Intermediate Hamiltonians for the Hulthén potential in two dimensions

In the continuum in two dimensions, H = −½∇² + V(r) in atomic units, with V(r) = −0.05/(e^(0.05r) − 1). Bound the lowest level E with |m| = 1 and with |m| = 2, by splitting off a solvable Coulomb Hamiltonian H₀ and projecting the rest on N functions. Errors, in brackets, are relative to the binding energy.

Bounds are rounded outwards (lower ones down, upper ones up), and the Sturmians' κ and Z in the safe direction. Errors come from the printed numbers.

Write H = H₀ + W with W > 0. By Cauchy–Schwarz, W ≥ Σ|i⟩(B⁻¹)ᵢⱼ⟨j| for any N functions, where Bᵢⱼ = ⟨i|1/W|j⟩. Bazley takes H₀'s lowest eigenstates, so the levels are bounded below by those of an N×N matrix, but capped at the first level of H₀ that is left out. Ritz's upper bound uses ⟨i|W|j⟩ in place of B⁻¹. Integrals and eigenvalues are enclosed in interval arithmetic, and errors are measured from the middle of a validated node count's interval. The tables give that matrix's lowest eigenvalue, the cap, and the resulting bounds.

For |m| = 1, −0.197847333 < E < −0.197847332, and the next level is between −0.05687593 and −0.05687592. The base potential −1/r leaves W = 1/r − 0.05/(e^(0.05r) − 1). H₀'s levels begin −2/9, −0.08 and −2/49, and its first two reduced radial functions are r^(3/2) e^(−2r/3) and (1 − 4r/15)r^(3/2) e^(−2r/5). In the first, ⟨1/W⟩ ≈ 41.031708, whose inverse 0.024371396 replaces ⟨W⟩ ≈ 0.02437544. For N = 2, with normalized functions, B ≈ [[41.03171, −0.3980580], [−0.3980580, 43.26979]] and B⁻¹ ≈ [[0.02437357, 0.0002242233], [0.0002242233, 0.02311288]].
N | matrix's lowest | cap | lower | Ritz | lower, next level
1 | −0.19785083 | −0.08 | −0.1978509 (0.0018%) | −0.19784678 (0.00028%) | −0.0800 (41%)
2 | −0.19784901 | −2/49 | −0.1978491 (0.00089%) | −0.19784715 (0.000092%) | −0.056887 (0.019%)
3 | −0.19784866 | −2/81 | −0.1978487 (0.00069%) | −0.19784721 (0.000062%) | −0.0568809 (0.0087%)
4 | −0.19784853 | −2/121 | −0.1978486 (0.00064%) | −0.19784722 (0.000057%) | −0.0568796 (0.0065%)
6 | −0.19784843 | −2/225 | −0.1978485 (0.00059%) | −0.197847242 (0.000046%) | −0.0568788 (0.0051%)

Bound Coulomb states are not complete, but the Sturmians Sₙ, which are r^(3/2) e^(−κr) times Laguerre polynomials orthonormal in the weight 1/r, are. With a base −Z/r, they make H₀ + ½κ² diagonal, with entries κ(n + 1.5) − Z for n = 0, 1, …. Projecting W on Sₙ/r then proves E ≥ −½κ² if that diagonal plus B⁻¹ is positive, and no omitted entry is negative. Any Z ≥ 1 keeps W positive, and Z is taken about as large as the omitted entries allow. The Ritz column uses its own κ, at which −½κ² is its result. For N = 1, κ = 0.6290522 and Z = 1.57 give the entries −0.6264217 and 0.0026305, and B⁻¹ ≈ 0.62642181 lifts the first to 1.1×10⁻⁷. For N = 2, κ = 0.629042674 and Z = 2.2 give the entries −1.256435989, −0.627393315 and 0.001649359. Then B ≈ [[0.7954104758, 0.02007445751], [0.02007445751, 0.7741402519]], and the sum [[0.00159984199, −0.0326224954], [−0.0326224954, 0.665208221]] has determinant 8.4×10⁻¹⁰.
N | κ | Z | lower | Sturmian Ritz | time
1 | 0.6290522 | 1.57 | −0.1978534 (0.0031%) | −0.19712 (0.37%) | 90 ms
2 | 0.629042674 | 2.2 | −0.197847343 (5.3×10⁻⁶%) | −0.1978438 (0.0018%) | 0.2 s
From below, two Sturmians beat the best result with six bound states.

For |m| = 2, −0.0565657477 < E < −0.0565657476, and the next level is between −0.01926970 and −0.01926969. With the base −1/r, H₀'s levels begin −0.08, −2/49 and −2/81, and its first two reduced radial functions are r^(5/2) e^(−2r/5) and (1 − 4r/35)r^(5/2) e^(−2r/7). In the first, ⟨1/W⟩ ≈ 42.688041, whose inverse 0.02342576 replaces ⟨W⟩ ≈ 0.02344315. For N = 2, with normalized functions, B ≈ [[42.688041, −0.99548545], [−0.99548545, 46.420285]] and B⁻¹ ≈ [[0.023437486, 0.00050261811], [0.00050261811, 0.021553085]].
N | matrix's lowest | cap | lower | Ritz | lower, next level
1 | −0.05657424 | −2/49 | −0.0565743 (0.015%) | −0.0565568 (0.016%) | −0.0409 (112%)
2 | −0.05656929 | −2/81 | −0.0565693 (0.0063%) | −0.0565640 (0.0031%) | −0.0247 (28%)
3 | −0.05656821 | −2/121 | −0.0565683 (0.0045%) | −0.05656486 (0.0016%) | −0.0192740 (0.022%)
4 | −0.05656780 | −2/169 | −0.0565678 (0.0036%) | −0.05656509 (0.0012%) | −0.0192734 (0.019%)
6 | −0.05656748 | −2/289 | −0.0565675 (0.0031%) | −0.05656526 (0.00086%) | −0.0192727 (0.016%)

With Sturmians, the entries are κ(n + 2.5) − Z. For N = 1, κ = 0.33678 and Z = 1.17 give the entries −0.32805 and 0.00873, and B⁻¹ ≈ 0.3280599 lifts the first to 9.9×10⁻⁶. For N = 2, κ = 0.3363562 and Z = 1.51 give the entries −0.6691095, −0.3327533 and 0.0036029. Then B ≈ [[1.481379892, 0.1456113007], [0.1456113007, 1.392093769]], and the sum [[0.0129493578, −0.0713425199], [−0.0713425199, 0.393051455]] has determinant 8.8×10⁻⁹.
N | κ | Z | lower | Sturmian Ritz | time
1 | 0.33678 | 1.17 | −0.05672 (0.27%) | −0.0544 (3.8%) | 0.1 s
2 | 0.3363562 | 1.51 | −0.0565678 (0.0036%) | −0.056468 (0.17%) | 0.2 s
3 | 0.33635044 | 1.84 | −0.056565810 (0.00011%) | −0.0565624 (0.0059%) | 0.6 s
From below, three Sturmians beat the best result with six bound states.